Order of two Bloch levels at k = (0, 1/2, 1) in a rhombohedral lattice with space group R3̄m

A particle in the infinite continuum has H = −∇² + V, with

V = 0.4 C₁
C₁ = cos(x + z) + cos(y − z) + cos(x − y − z)

The coordinates are the phases bᵢ·r of the conventional cell's reciprocal basis, so ∇² = ∂x² + ∂x∂y + ∂y² + 0.25∂z², with energies in units of ħ²b₁²/2m. Reciprocal vectors G = (h, j, l) have integer entries with j + l − h divisible by 3, and |G|² = h² + hj + j² + 0.25l².

At Bloch vector k = (0, 1/2, 1), sector A is even under (x, y, z) → (−x + y, y, z), and odd under (−x, −y, −z). Sector B is even under (−x + y, y, z) and (−x, −y, −z). Bound their lowest levels, E_A and E_B, and Δ = E_B − E_A.

Bounds are rounded outwards (lower ones down, upper ones up). Percentages, and bounds on Δ for this V, come from the printed numbers.

Term by term, V ≥ v = −(0.4×3) = −1.2.

Sector A has symmetrized waves of kinetic energy 0.5, 1.25, 2, …, of which seven are needed.

function | kinetic energy t | mean square
f₁ = sin(y/2 + z) | 0.5 | 1/2
f₂ = sin(y/2 − 2z) | 1.25 | 1/2
f₃ = sin(x − 3y/2 + z) − sin(x + y/2 − z) | 2 | 1
f₄ = sin(3y/2) | 2.25 | 1/2
f₅ = sin(x − 3y/2 − 2z) − sin(x + y/2 + 2z) | 2.75 | 1
f₆ = cos(x − y/2) sin 3z | 3 | 1/4
f₇ = sin(3y/2 − 3z) | 4.5 | 1/2

C₁f₁ = −(1/2) f₂ + (1/2) f₄ − (1/2) f₅
Vf₁ = −0.2 f₂ + 0.2 f₄ − 0.2 f₅
C₁f₂ = −(1/2) f₁ − (1/2) f₃ − f₆ + (1/2) f₇
Vf₂ = −0.2 f₁ − 0.2 f₃ − 0.4 f₆ + 0.2 f₇

So f₁ has energy θ = 0.5, and squared couplings (after normalization) w₂ = 0.2² = 0.04, w₄ = 0.2² = 0.04 and w₅ = 0.2²×2 = 0.08. Orthogonal to f₁ and f₂, H ≥ t + v ≥ 2 − 1.2 = 0.8. So E = 0.322 is a lower bound if the Schur complement of H − E on f₁ and f₂ is nonnegative. Each other function lowers that by at most the product of its couplings over t + v − E, which leaves 1/2 × [[a, b], [b, c]], with
a = 0.178 − 0.04/0.728 − 0.08/1.228 ≥ 0.0579
c = 0.928 − 0.08/0.478 − 0.08/1.478 − 0.04/2.978 ≥ 0.693
b = −0.2
As a > 0 and ac ≥ b², E_A ≥ 0.322. From above, f₁ + u f₂ has energy (0.5 − 0.4 u + 1.25 u²)/(1 + u²), and u = 0.25 gives E_A ≤ 0.450.

Sector B starts at t = 0.5, 0.75, 1.25, …, of which seven are needed.

function | t | mean square
g₁ = cos(y/2 + z) | 0.5 | 1/2
g₂ = cos(x − y/2) | 0.75 | 1/2
g₃ = cos(y/2 − 2z) | 1.25 | 1/2
g₄ = cos(x − 3y/2 + z) + cos(x + y/2 − z) | 2 | 1
g₅ = cos(3y/2) | 2.25 | 1/2
g₆ = cos(x − 3y/2 − 2z) + cos(x + y/2 + 2z) | 2.75 | 1
g₇ = cos(2x − 3y/2 − z) + cos(2x − y/2 + z) | 3.5 | 1

C₁g₁ = g₂ + (1/2) g₃ + (1/2) g₅ + (1/2) g₆
Vg₁ = 0.4 g₂ + 0.2 g₃ + 0.2 g₅ + 0.2 g₆
C₁g₂ = g₁ + (1/2) g₄ + (1/2) g₇
Vg₂ = 0.4 g₁ + 0.2 g₄ + 0.2 g₇

Here θ = 0.5, and w₂ = 0.4² = 0.16, w₃ = 0.2² = 0.04, w₅ = 0.2² = 0.04 and w₆ = 0.2²×2 = 0.08. Keeping g₁ and g₂, with E = −0.1 below 1.25 − 1.2:
a = 0.6 − 0.04/0.15 − 0.04/1.15 − 0.08/1.65 ≥ 0.25
c = 0.85 − 0.08/0.9 − 0.08/2.4 ≥ 0.727
b = 0.4
As a > 0 and ac ≥ b², E_B ≥ −0.1. From above, g₁ + u g₂ has energy (0.5 + 0.8 u + 0.75 u²)/(1 + u²), and u = −0.74 gives E_B ≤ 0.21.

So far −0.55 ≤ Δ ≤ −0.112, which already puts B lower. Now let P project on a sector's n functions of least kinetic energy, listed above or not. Ritz's upper bound ignores the rest. Schur's lower bound keeps the couplings to them, but lowers V to −1.2 among them. Aronszajn's lowers W = V + 1.2 ≥ 0 to WP(PWP)⁻¹PW, and also bounds the second level, which Temple's inequality needs.

sector | n | Ritz (upper) | Schur | Aronszajn | Temple | (upper − best lower)/splitting | time
A | 1 | 0.50 | −0.04 | −0.01 | no bound | 180% | 4 ms
A | 3 | 0.45 | 0.33 | 0.34 | 0.23 | 39% | 4 ms
A | 7 | 0.3934 | 0.3909 | 0.3910 | 0.3830 | 0.85% | 4 ms
A | 17 | 0.39171 | 0.39158 | 0.39158 | 0.39076 | 0.046% | 5 ms
A | 38 | 0.39160275 | 0.39160263 | 0.39160263 | 0.39160096 | 4.2×10⁻⁵% | 7 ms
B | 1 | 0.50 | −0.62 | −0.49 | no bound | 350% | 4 ms
B | 3 | 0.19 | 0.04 | 0.07 | −0.11 | 42% | 4 ms
B | 7 | 0.120 | 0.103 | 0.104 | 0.073 | 5.6% | 4 ms
B | 16 | 0.10855 | 0.10834 | 0.10835 | 0.10716 | 0.071% | 5 ms
B | 36 | 0.10837880 | 0.10837852 | 0.10837853 | 0.10837517 | 9.5×10⁻⁵% | 7 ms

Hence −0.28322422 ≤ Δ ≤ −0.28322383, and B is lower. Among all the levels at this k (uncertified), E_A is band 2 and E_B is band 1.

First-order perturbation theory gives Δ = 0, missing the splitting. Second order gives 0.5 − 0.04/0.75 − 0.04/1.75 − 0.08/2.25 ≈ 0.3883 for A, which is provably too low, by about 1.2% of |Δ|. For B it gives 0.5 − 0.16/0.25 − 0.04/0.75 − 0.04/1.75 − 0.08/2.25 ≈ −0.2517, which is provably too low, by about 127% of |Δ|.

With λV in place of V, the two unrounded second-order sums predict Δ ≈ −0.64 λ².

λ | predicted | certified Δ
−1 | −0.640 | [−0.284, −0.283]
0.25 | −0.0400 | [−0.0349, −0.0348]
0.5 | −0.160 | [−0.110, −0.109]
1 | −0.640 | [−0.284, −0.283]
2 | −2.56 | [−0.625, −0.624]
4 | −10.2 | [−1.19, −1.18]